A one-dimensional cluster A₃B₃ with contact forces

The real line holds three bosons A of mass 2 and three bosons B of mass 1. H = Σpᵢ²/2mᵢ + Σgᵢⱼδ(xᵢ − xⱼ) over 15 pairs (ħ = 1), where g(AA) = −2, g(AB) = −1 and g(BB) = 0. Is A₃B₃ stable, and where is the bottom E of its spectrum?

Decimal bounds, including those on the margin of stability, are rounded outwards (lower ones down, upper ones up). Percentages come from the printed bounds.

A pair of reduced mass μ has the cusp exp(−κ|x|), with κ = −μg: κ(AA) = 2 × 1 = 2, κ(AB) = 1 × 2/3 = 2/3 and κ(BB) = 0 × 1/2 = 0. So A₂ is bound at −½ × 2 × 2 = −2 and AB is bound at −½ × 2/3 × 1 = −1/3.

Hall–Post: the internal kinetic energy is the sum of the pairs' relative ones with weights (mᵢ + mⱼ)/9, and each weight divides that pair's energy. That gives E ≥ −3 × 2/(4/9) − 9 × (1/3)/(1/3) = −45/2 = −22.5000.

Barta: E is at least the least Hψ/ψ of any positive ψ. The product ψ of the 15 cusps cancels every δ, and decays in each gap at the rate a = Σκ of the pairs spanning it. With vᵢ = −∂ᵢ ln ψ/mᵢ, the ten orderings up to reflection have
ordering | a | v | Hψ/ψ = −Σ½mv² | probability
AAABBB | 6, 8, 6, 4, 2 | −3, −1, 1, 2, 2, 2 | −17 | 275/2624
AABABB | 6, 8, 22/3, 4, 2 | −3, −1, 2/3, 5/3, 2, 2 | −17 | 225/2624
AABBAB | 6, 8, 22/3, 20/3, 2 | −3, −1, 2/3, 2/3, 7/3, 2 | −161/9 | 135/2624
AABBBA | 6, 8, 22/3, 20/3, 6 | −3, −1, 2/3, 2/3, 2/3, 3 | −59/3 | 45/2624
ABAABB | 6, 20/3, 22/3, 4, 2 | −3, −2/3, −1/3, 5/3, 2, 2 | −145/9 | 135/1312
ABABAB | 6, 20/3, 22/3, 20/3, 2 | −3, −2/3, −1/3, 2/3, 7/3, 2 | −17 | 81/1312
ABABBA | 6, 20/3, 22/3, 20/3, 6 | −3, −2/3, −1/3, 2/3, 2/3, 3 | −169/9 | 27/1312
ABBAAB | 6, 20/3, 22/3, 20/3, 2 | −3, −2/3, −2/3, 1/3, 7/3, 2 | −17 | 81/1312
BAAABB | 2, 20/3, 22/3, 4, 2 | −2, −7/3, −1/3, 5/3, 2, 2 | −43/3 | 405/1312
BAABAB | 2, 20/3, 22/3, 20/3, 2 | −2, −7/3, −1/3, 2/3, 7/3, 2 | −137/9 | 243/1312
The least value, in AABBBA, proves E ≥ −59/3 ≥ −19.6667. The probabilities go as 1/Πa, and averaging gives E ≤ −2605/164 ≤ −15.8841.

The v need not be a gradient. Squaring ∂ᵢ + mᵢvᵢ proves E ≥ −max Σ½mv² whenever the separation speeds of two neighbours, before and after their exchange, add up to at least −2g: 4 for AA, 2 for AB and 0 for BB. The optimum rounds to this, with v reversed and negated in mirror images.
ordering | v | Σ½mv²
AAABBB | −2.94, −0.94, 1.06, 1.89, 1.89, 1.89 | 16.00895
AABABB | −2.91, −0.91, 0.43, 1.6, 2.01, 2.01 | 15.98875
AABBAB | −2.86, −0.86, 0.53, 0.53, 2.12, 2.15 | 16.00575
AABBBA | −2.8, −0.8, 0.65, 0.65, 0.65, 2.62 | 15.97815
ABAABB | −2.88, −1.01, −0.35, 1.65, 2.08, 2.08 | 15.97585
ABABAB | −2.84, −0.92, −0.31, 0.61, 2.18, 2.21 | 15.9654
ABABBA | −2.77, −0.81, −0.26, 0.74, 0.74, 2.71 | 15.96025
ABBAAB | −2.77, −0.84, −0.84, 0.24, 2.24, 2.28 | 16.0529
BAAABB | −2.45, −2.32, −0.32, 1.68, 2.17, 2.17 | 16.01735
BAABAB | −2.36, −2.28, −0.28, 0.72, 2.23, 2.3 | 15.9387
In BAAABB, for instance, BA has 0.13 + 1.87 = 2 with ABAABB, AA has 2 × 2 = 4, AB has 0.49 + 1.51 = 2 with BAABAB and BB has 2 × 0 = 0. Hence E ≥ −16.0529.

For an upper bound, let the rate in a gap depend freely on the two groups that it separates: a = 5.8 for A–A₂B₃, 2.2 for B–A₃B₂, 7.8 for A₂–AB₃, 6.7 for AB–A₂B₂, 4.2 for B₂–A₃B, 6 for A₃–B₃ and 7.4 for A₂B–AB₂.
ordering | probability, rounded to sum to 1 | v | Σ½mv² | contacts Σga
AAABBB | 0.1122 | −2.9, −1, 0.9, 1.8, 2, 2.2 | 16.26 | −11.6 − 15.6 − 6 = −33.2
AABABB | 0.0910 | −2.9, −1, 0.4, 1.6, 2, 2.2 | 16.47 | −11.6 − 7.8 − 7.4 − 4.2 = −31
AABBAB | 0.0570 | −2.9, −1, 0.4, 0.7, 2.25, 2.2 | 17.22 | −11.6 − 7.8 − 6.7 − 2.2 = −28.3
AABBBA | 0.0216 | −2.9, −1, 0.4, 0.7, 0.9, 2.9 | 18.55 | −11.6 − 7.8 − 5.8 = −25.2
ABAABB | 0.1059 | −2.9, −0.9, −0.35, 1.6, 2, 2.2 | 15.92 | −5.8 − 6.7 − 14.8 − 4.2 = −31.5
ABABAB | 0.0664 | −2.9, −0.9, −0.35, 0.7, 2.25, 2.2 | 16.67 | −5.8 − 6.7 − 7.4 − 6.7 − 2.2 = −28.8
ABABBA | 0.0252 | −2.9, −0.9, −0.35, 0.7, 0.9, 2.9 | 18.00 | −5.8 − 6.7 − 7.4 − 5.8 = −25.7
ABBAAB | 0.0664 | −2.9, −0.9, −0.7, 0.35, 2.25, 2.2 | 16.67 | −5.8 − 7.4 − 13.4 − 2.2 = −28.8
BAAABB | 0.2792 | −2.2, −2.25, −0.35, 1.6, 2, 2.2 | 14.59 | −2.2 − 13.4 − 14.8 − 4.2 = −34.6
BAABAB | 0.1751 | −2.2, −2.25, −0.35, 0.7, 2.25, 2.2 | 15.33 | −2.2 − 13.4 − 7.4 − 6.7 − 2.2 = −31.9
The unrounded entries give E ≤ −15.9430, and sums of 3, 8 and 24 such functions, which lack in–out correlation between identical particles, give −15.9473, −15.9519 and −15.9531 (0.91 s).

Against E ≤ −15.9531, relative gaps are 41% for Hall–Post, 23% for Barta and 0.24% for the unrounded v, whose bound is −15.9917 (40 ms). Uncertified, the optimum's multipliers (and the trial state) give probability 0.257 (0.275) to BAAABB, 0.164 (0.173) to BAABAB and 0.123 (0.115) to AAABBB, the trial state's three likeliest orderings, while ⟨δ⟩ is 2.98 (2.97) for AA, 1.57 (1.57) for AB and 1.00 (1.03) for BB.

The same bound on the fragments gives thresholds of at least −13.2759 for B + A₃B₂, at least −10.6093 for B₂ + A₃B, −8 for A₃ + B₃, at least −5.7173 for A + A₂B₃, at least −4.7783 for AB + A₂B₂, at least −3.8897 for A₂B + AB₂ and at least −3.0527 for A₂ + AB₃. So A₃B₃ is stable, by at least 2.6772, or about 17% of |E|.